Bose–Hubbard model on the triangular lattice at fixed chemical potential: moment bootstrap

Each site of the infinite triangular lattice holds any number of bosons, n = b†b. A site has 6 neighbours.
H = −Σ_⟨ij⟩ (b_i†b_j + h.c.) + 8 Σ n_i(n_i − 1) − 6 Σ n_i.
Bound e, the lowest energy per site over all particle numbers.

Bounds and proved ranges are rounded outwards (lower ends down, upper ends up). Gaps come from the rounded bounds.

For a first lower bound, dropping (b_i − b_j)†(b_i − b_j) ≥ 0 from every bond leaves 8n(n − 1) − 12n on each site. For n = 0, 1, 2, … this convex function starts 0, −12, −8, 12, so e ≥ −12.

Trial states give the upper bounds −7.570 from a mean-field product with ⟨n⟩ = 1.08 and |⟨b⟩| = 0.87; −7.629 from a product of clusters of 4 sites.

The bootstrap works with the moments of a large periodic lattice's ground state, which stays a ground state when averaged over the space group, complex conjugation and the global phase. Let 1 be a neighbour of site 0, and average over the choices. Then
e = −6⟨n⟩ + 8⟨b†²b²⟩ − 6⟨b₀†b₁⟩.
Minimizing this under constraints that the ground state obeys gives a lower bound. For any operators O, the matrix ⟨O†O′⟩ is positive (positivity), and ⟨[H, O]⟩ = 0 (stationarity). As no O can lower the energy, the matrix G(O, O′) = ½⟨O†[H, O′] + O′†[H, O]⟩ is positive too (stability). For example,
G(b, b) = 6⟨n⟩ − 16⟨b†²b²⟩ + 6⟨b₀†b₁⟩
G(b†, b†) = −6 + 26⟨n⟩ + 16⟨b†²b²⟩ − 6⟨b₀†b₁⟩
G(n, n) = 6⟨b₀†b₁⟩
G(b², b²) = −4⟨b†²b²⟩ − 32⟨b†³b³⟩ + 12⟨b₀†²b₀b₁⟩
G(b†b², b†b²) = −10⟨b†²b²⟩ − 42⟨b†³b³⟩ − 16⟨b†⁴b⁴⟩ + 12⟨b₀†²b₀b₁⟩ + 6⟨b₀†³b₀²b₁⟩
G(b†², b†²) = 8 + 208⟨n⟩ + 196⟨b†²b²⟩ + 32⟨b†³b³⟩ − 24⟨b₀†b₁⟩ − 12⟨b₀†²b₀b₁⟩
G(b, b†b²) = −10⟨b†²b²⟩ − 16⟨b†³b³⟩ + 6⟨b₀†²b₀b₁⟩

The first rung is positivity for the operators 1, b₀², b₀³, and b, b† and n on site 0 and its 6 neighbours. Later rungs add stationarity and stability, which grow with the moments in use, and these groups of operators with their adjoints (not counting any that the first rung has):
hops (12 operators): b_i†b_j, n_j on bonds at site 0
far (24 operators): b within two steps
cubics (62 operators): b_i, n_i b_i, n_i b_j, b_i†b_j² on the hops' bonds
pairs (25 operators): b_i², b_i b_j there
quartics (37 operators): b_i†²b_i², b_i†²b_i b_j, n_i n_j there
integers: ⟨O†(n₀ − m)(n₀ − m − 1)O′⟩ is positive, for m = 0…3 and O of degree 2 or less
Each dual certificate is checked in interval arithmetic. Its residual is controlled by a priori bounds ⟨b†ᵏbᵏ⟩ ≤ 1.8, 1.4, 0.76, 0.60, … for k = 1, 2, …, which follow from G(bᵏ, bᵏ) ≥ 0.

Each row keeps the earlier constraints. Where there was a choice, the first column shows the gap that each candidate would leave, and the best was taken. Gaps to −7.629 are relative to the size of the best trial state's hopping energy, which is 4.53.
gap if added | added | moments | largest matrix | e ≥ | gap | seconds (other candidates excluded)
– | first rung | 9 | 8 | −12.501 | 108% | 0.02
– | stationarity and stability | 14 | 8 | −12.501 | 108% | 0.03
hops 22%, far 108%, cubics 23%, pairs 108%, quartics 74%, integers 96% | hops | 61 | 20 | −8.637 | 22% | 0.06
far 22%, cubics 15%, pairs 17%, quartics 12%, integers 22% | quartics | 168 | 57 | −8.180 | 12% | 0.2
far 12%, cubics 10%, pairs 12%, integers 12% | cubics | 406 | 57 | −8.104 | 10% | 1
far 8.6%, pairs 10%, integers 10% | far | 527 | 57 | −8.019 | 8.6% | 2
pairs 8.6%, integers 8.5% | integers | 527 | 57 | −8.015 | 8.5% | 2
– | pairs | 527 | 57 | −8.012 | 8.5% | 2
The last rung has 51 stationarity equations. Its gap is 18% without stability, 15%* without quartics, 12% without hops, 11% without cubics, 10% without far, 8.6% without integers and still 8.5% without pairs or without stationarity. An asterisk means that the solver stalled short of the optimum, and the entry is the best that was certified with those constraints or some of them.

Some optimal moments of the first and last rungs follow. They are uncertified, and quantities at an optimum use their unrounded values. Extremizing a moment on the last rung, with the energy held below the best trial state's, proves a range for it. A dash marks a first-rung moment that isn't in e.
moment | first rung | last rung | proved range
⟨n⟩ | 1.25 | 1.09 | 0.98 to 1.18
⟨b†²b²⟩ | 0.31 | 0.40 | 0.21 to 0.53
⟨b₀†b₁⟩ | 1.25 | 0.78 | 0.54 to 0.88
⟨n₀n₁⟩ | – | 1.14 | 0.92 to 1.35
⟨b†³b³⟩ | – | 0.046 | 0.013 to 0.073
At the last optimum, G(b, b†b²)² ≤ G(b, b) G(b†b², b†b²) reads 1.36² ≤ 4.82 × 1.48. The bounds leave open whether the density is exactly 1. In all, −8.012 ≤ e ≤ −7.629. Fitted to the last rung's moments, the operator A ≈ b₀ + 1.64n₀b₀ − 0.3 Σ_j b_j + 0.048n₀ Σ_j b_j − 0.15 Σ_j n_j b_j has ⟨A†A⟩ = 0.00030 before rounding, against 1.1 for its first term alone, so its square is a nearly tight constraint.

With stationarity, stability, hops, quartics and cubics added, at other chemical potentials:
coefficient of Σ n | e ≥ | trial state's e | ⟨n⟩
2 | −1.32 | −1.07 | 0.37 to 0.68
−2 | −4.24 | −3.78 | 0.68 to 1.01
−10 | −12.97 | −12.43 | 1.15 to 1.51
−14 | −18.91 | −18.28 | 1.42 to 1.77